Sharing the kinetic energy among the terms of the potential 10 ln r + 2r + 0.5r³ + r⁶ in four dimensions

In the continuum in four dimensions, H = −∇² + V(r) (ħ = 1, mass ½), with V(r) = 10 ln r + 2r + 0.5r³ + r⁶. Bound the lowest level E for ℓ = 0, ℓ = 2 and ℓ = 4 by splitting H into four one-term problems. Errors, in brackets, are relative to the kinetic energy.

Bounds are rounded outwards (lower ones down, upper ones up), and the scaled levels ε are rounded down. Errors come from the printed numbers.

Give each term a share x of T = −∇². The lowest level of a sum is at least the sum of the lowest levels, which by scaling are 10[ε − ½ ln(10/x)] for 10 ln r, 2^(2/3) x^(1/3) ε for 2r, 0.5^(2/5) x^(3/5) ε for 0.5r³ and x^(3/4) ε for r⁶. Each ε is the level for coefficients of unit size. It depends on λ, where the centrifugal term is (λ² − ¼)/r². Validated node counts bound ε from below. The best shares make ⟨T⟩ equal in the pieces' own ground states. Next, λ²/r² can have its own shares y, so that a piece's kinetic part is proportional to x(−d²/dr² − 1/(4r²)) + yλ²/r², and its own λ is λ√(y/x). The best y make the pieces agree on ⟨1/r²⟩ too. Moments are uncertified, as is a piece's slack, which is its energy in the true state minus its lowest level. Errors are measured from the middle of the true level's interval.

For ℓ = 0, λ = 1, and the true level has 5.0038 < E < 5.0039, ⟨T⟩ ≈ 7.52 and ⟨1/r²⟩ ≈ 4.05. With ε = 1.38618, 2.87209, 4.78991 and 6.29849, equal shares give −4.583 + 2.872 + 1.580 + 2.227, or E ≥ 2.09 (39%), and ⟨T⟩ ≈ 20.0, 3.83, 3.79 and 6.68. Shares 0.683, 0.0947, 0.0483 and 0.174 give 0.443 + 2.078 + 0.589 + 1.697, or E ≥ 4.80 (2.7%), with ⟨T⟩ ≈ 7.32, 7.31, 7.32 and 7.31, and ⟨1/r²⟩ ≈ 4.25, 3.89, 3.50 and 3.20. With both kinds of share:
term | x | y | own λ | ε | level | ⟨1/r²⟩ | share of slack
10 ln r | 0.57 | 0.759 | 1.1539 | 1.47176 | 0.394 | 4.05 | 43%
2r | 0.098 | 0.0879 | 0.94707 | 2.81796 | 2.062 | 4.05 | 2%
0.5r³ | 0.062 | 0.0361 | 0.76306 | 4.14671 | 0.593 | 4.05 | 3%
r⁶ | 0.27 | 0.117 | 0.65828 | 4.93534 | 1.849 | 4.05 | 52%
This sums to E ≥ 4.89 (1.5%), so y removes 44% of the error. The radial function exp(−½(r/b)²) has ⟨H⟩ ≈ 2/b² + 2.11392 + 10 ln b + 2.65868b + 1.66168b³ + 24b⁶. At b = 0.519 that is 7.4250 − 4.4446 + 1.3799 + 0.2323 + 0.4690, so E ≤ 5.062 (0.77%). The radial function exp(−½(r/b)^1.8) has ⟨H⟩ ≈ 1.61313/b² + 3.09415 + 10 ln b + 2.95085b + 2.34346b³ + 51.3385b⁶. At b = 0.463 that is 7.5250 − 4.6061 + 1.3662 + 0.2326 + 0.5057, so E ≤ 5.024 (0.27%).

For ℓ = 2, λ = 3, and the true level has 19.4556 < E < 19.4557, ⟨T⟩ ≈ 14.3 and ⟨1/r²⟩ ≈ 1.17. With ε = 2.15784, 4.65816, 10.6924 and 16.0508, equal shares give 3.13 + 4.66 + 3.53 + 5.67, or E ≥ 16.9 (18%), and ⟨T⟩ ≈ 20.0, 6.21, 8.47 and 17.0. Shares 0.351, 0.0719, 0.068 and 0.5091 give 4.831 + 3.075 + 1.615 + 9.674, or E ≥ 19.19 (1.9%), with ⟨T⟩ ≈ 14.2, 14.3, 14.2 and 14.3, and ⟨1/r²⟩ ≈ 1.28, 1.23, 1.16 and 1.10. With both kinds of share:
term | x | y | own λ | ε | level | ⟨1/r²⟩
10 ln r | 0.18 | 0.408 | 4.5166 | 2.5003 | 4.9161 | 1.18
2r | 0.052 | 0.0783 | 3.6813 | 5.18959 | 3.0748 | 1.18
0.5r³ | 0.071 | 0.0657 | 2.8859 | 10.3366 | 1.6022 | 1.18
r⁶ | 0.697 | 0.448 | 2.4052 | 12.8609 | 9.8106 | 1.18
This sums to E ≥ 19.403 (0.37%), so y removes 80% of the error. The radial function r² exp(−½(r/b)^2.2) has ⟨H⟩ ≈ 5.01225/b² + 5.21467 + 10 ln b + 3.47582b + 3.09713b³ + 58.2766b⁶. At b = 0.59 that is 14.3989 − 0.0617 + 2.0507 + 0.6361 + 2.4581, so E ≤ 19.483 (0.19%).

For ℓ = 4, λ = 5, and the true level has 34.0174 < E < 34.0175, ⟨T⟩ ≈ 23.5 and ⟨1/r²⟩ ≈ 0.759. With ε = 2.58871, 6.14867, 17.2122 and 28.3157, equal shares give 7.44 + 6.15 + 5.68 + 10.01, or E ≥ 29.2 (20%), and ⟨T⟩ ≈ 20.0, 8.20, 13.6 and 30.0. Shares 0.213, 0.0516, 0.0643 and 0.6711 give 6.642 + 3.634 + 2.514 + 20.995, or E ≥ 33.78 (1.0%), with ⟨T⟩ ≈ 23.5, 23.5, 23.5 and 23.5, and ⟨1/r²⟩ ≈ 0.822, 0.800, 0.768 and 0.738. With both kinds of share:
term | x | y | own λ | ε | level | ⟨1/r²⟩
10 ln r | 0.087 | 0.243 | 8.3563 | 3.05098 | 6.7876 | 0.759
2r | 0.031 | 0.0568 | 6.7680 | 7.32838 | 3.6544 | 0.760
0.5r³ | 0.057 | 0.0656 | 5.3639 | 18.4499 | 2.5067 | 0.760
r⁶ | 0.825 | 0.6346 | 4.3852 | 24.3088 | 21.0428 | 0.760
This sums to E ≥ 33.991 (0.11%), so y removes 89% of the error. The radial function r⁴ exp(−½(r/b)^2.5) has ⟨H⟩ ≈ 10.51135/b² + 5.84339 + 10 ln b + 3.652691b + 3.36363b³ + 58.8814b⁶. At b = 0.669 that is 23.4858 + 1.8237 + 2.4437 + 1.0071 + 5.2788, so E ≤ 34.040 (0.096%).